The vertical singlet–triplet gap of nitrous oxide, by partitioning

Nitrous oxide, NNO, is linear, in the order N–N′–O along z. It has N–N′ = 1.13 Å and N′–O = 1.18 Å. Ĥ is the Coulomb Hamiltonian of 10 electrons (12 more are frozen) in 9 orbitals: 1π⁴ 7σ² 2π⁴ of Hartree–Fock (RHF) in cc-pVDZ, and the 4 virtual combinations closest to the STO-3G space. Its rounded integrals define a finite-basis problem, not the continuum one. Energies are in mEh, with totals counted from E(RHF) = −183.696 Eh. The Fock levels are 1π −761 (53% on N′), 7σ −693 (84% on N), 2π −485 (57% on O), 3π 208, 8σ 501 (44% on N′) and 9σ 1193 (44% on N′). Percentages are uncertified weights of orbitals on atoms and, below, of vectors in excitations i → a of the RHF determinant (only the largest are listed). The active orbitals are then relaxed to minimize the mean energy of the two states below (CASSCF), and keep their names.

Bound G = E(triplet) − E(singlet) between the lowest states of each spin in these orbitals (labels in C₂v), from growing sets of perturbatively selected configurations. Bounds are rounded outwards. Widths are taken from the printed bounds; other table entries, intermediate steps and diagnostics use unrounded values.

As an exception, the bounds on G come from the printed bounds on the two energies. The Ritz bound U is rounded up.

Each set starts from the heaviest configuration in its spin's lowest state, as found by an untimed diagonalization. The kept configurations give a Ritz bound U, with residual r. Replacing Ĥ's block among the others by anything smaller gives a lower bound, as a small Schur complement. Two choices are a flat floor q, and a scaled diagonal U + κ(D − U), with D each configuration's mean energy. The best q and κ are found from that whole block, and proved by Cholesky factorizations. For small r, the scaled bound is usually about U − e₂/κ, where e₂ = Σr²/(D − U) is the second-order correction.

The singlet (1386 ¹A₁ states) starts from RHF's occupations. Its largest second-order terms are 104 (2π² → 3π²), 42.8 (1π² → 3π²) and 27.8 (7σ 2π → 3π 8σ). With a residual norm of 491.90 and q = 148, the flat bound is 77.04 − √(70.96² + 491.90²) ≈ −420.0.
kept | ms | U | ‖r‖ | q | flat bound | e₂ | κ | scaled bound | state that limits κ
1 | 1200 | 6.1 | 492 | 148 | −420.0 | 217 | 0.24 | −363.0 | 85% 2π → 3π
7 | 1200 | −72.1 | 361 | 152 | −380.5 | 85.5 | 0.33 | −275.4 | 83% 2π → 3π
25 | 1200 | −110.7 | 252 | 499 | −248.2 | 32.8 | 0.57 | −183.3 | 44% 2π³ → 3π³
91 | 1600 | −133.7 | 136 | 859 | −160.5 | 7.18 | 0.64 | −147.5 | 15% 1π 2π → 8σ²
253 | 1800 | −139.6 | 51.4 | 1158 | −142.0 | 0.831 | 0.66 | −141.1 | 11% 2π³ → 3π 8σ²
624 | 2800 | −140.398 | 14.2 | 1430 | −140.549 | 0.0541 | 0.72 | −140.482 | 11% 1π² 2π⁴ → 3π⁴ 8σ 9σ
With 253 kept, the scaled bound is 0.65 under the uncertified −140.452, and the flat one 1.5.

The triplet (1854 ³A₁ states) starts from 2π → 3π. Left outside is a state that is 92% 2π → 3π, too low for a useful κ. With a residual norm of 403.46 and q = 104, the flat bound is 158.62 − √(54.62² + 403.46²) ≈ −248.6.
kept | ms | U | ‖r‖ | q | flat bound | e₂ | κ | scaled bound | state that limits κ
1 | 2100 | 213.3 | 403 | 104 | −248.6 | – | – | – | 92% 2π → 3π
9 | 5100 | 174.8 | 347 | 350 | −128.0 | 85.5 | 0.40 | −21.4 | 74% 1π → 3π
30 | 4200 | 134.4 | 252 | 617 | −2.0 | 37.2 | 0.52 | 49.0 | 52% 7σ → 8σ
113 | 3200 | 102.8 | 139 | 620 | 54.2 | 9.29 | 0.64 | 84.7 | 27% 7σ → 8σ
329 | 3200 | 93.3 | 62.9 | 624 | 54.7 | 1.37 | 0.68 | 91.1 | 18% 1π 2π³ → 3π² 8σ 9σ
834 | 6800 | 91.923 | 14.6 | 1263 | 91.726 | 0.0592 | 0.73 | 91.837 | 15% 1π 2π³ → 3π² 8σ 9σ
With 329 kept, the scaled bound is 0.76 under the uncertified 91.862, and the flat one 37. Plain U − e₂ is no bound: with 30 kept it gives 97.2, above that 91.862. Ignoring the signs outside the kept 329, as Gershgorin's discs do, would cut κ from 0.68 to −0.37.

Factorizations show that no other symmetry of either spin in this space falls below its bound. Row by row, with the better lower bound, G lies in [−254.7, 576.3], [50.7, 450.2], [159.7, 317.7], [218.4, 250.3], [230.7, 234.4] and [232.235, 232.405]. The last is [6.3194, 6.3241] eV, with a width of 0.073% of the uncertified |G| = 232.3 mEh. In this space the singlet is lower, as row 2 is the first to show.

Varying N–N′, with new orbitals and about 45% kept:
N–N′ | singlet | energy | triplet | energy | G
1.13 Å | ¹A₁, 90% RHF's occupations | [−140.482, −140.398] | ³A₁, 91% 2π → 3π | [91.837, 91.923] | [232.235, 232.405]
1.20 Å | ¹A₁, 88% RHF's occupations | [−134.882, −134.800] | ³A₁, 91% 2π → 3π | [65.460, 65.547] | [200.260, 200.429]
1.40 Å | ¹A₁, 83% RHF's occupations | [−69.63, −69.41] | ³A₁, 89% 2π → 3π | [61.63, 61.79] | [131.04, 131.42]

So G falls at each step from 1.13 Å to 1.40 Å.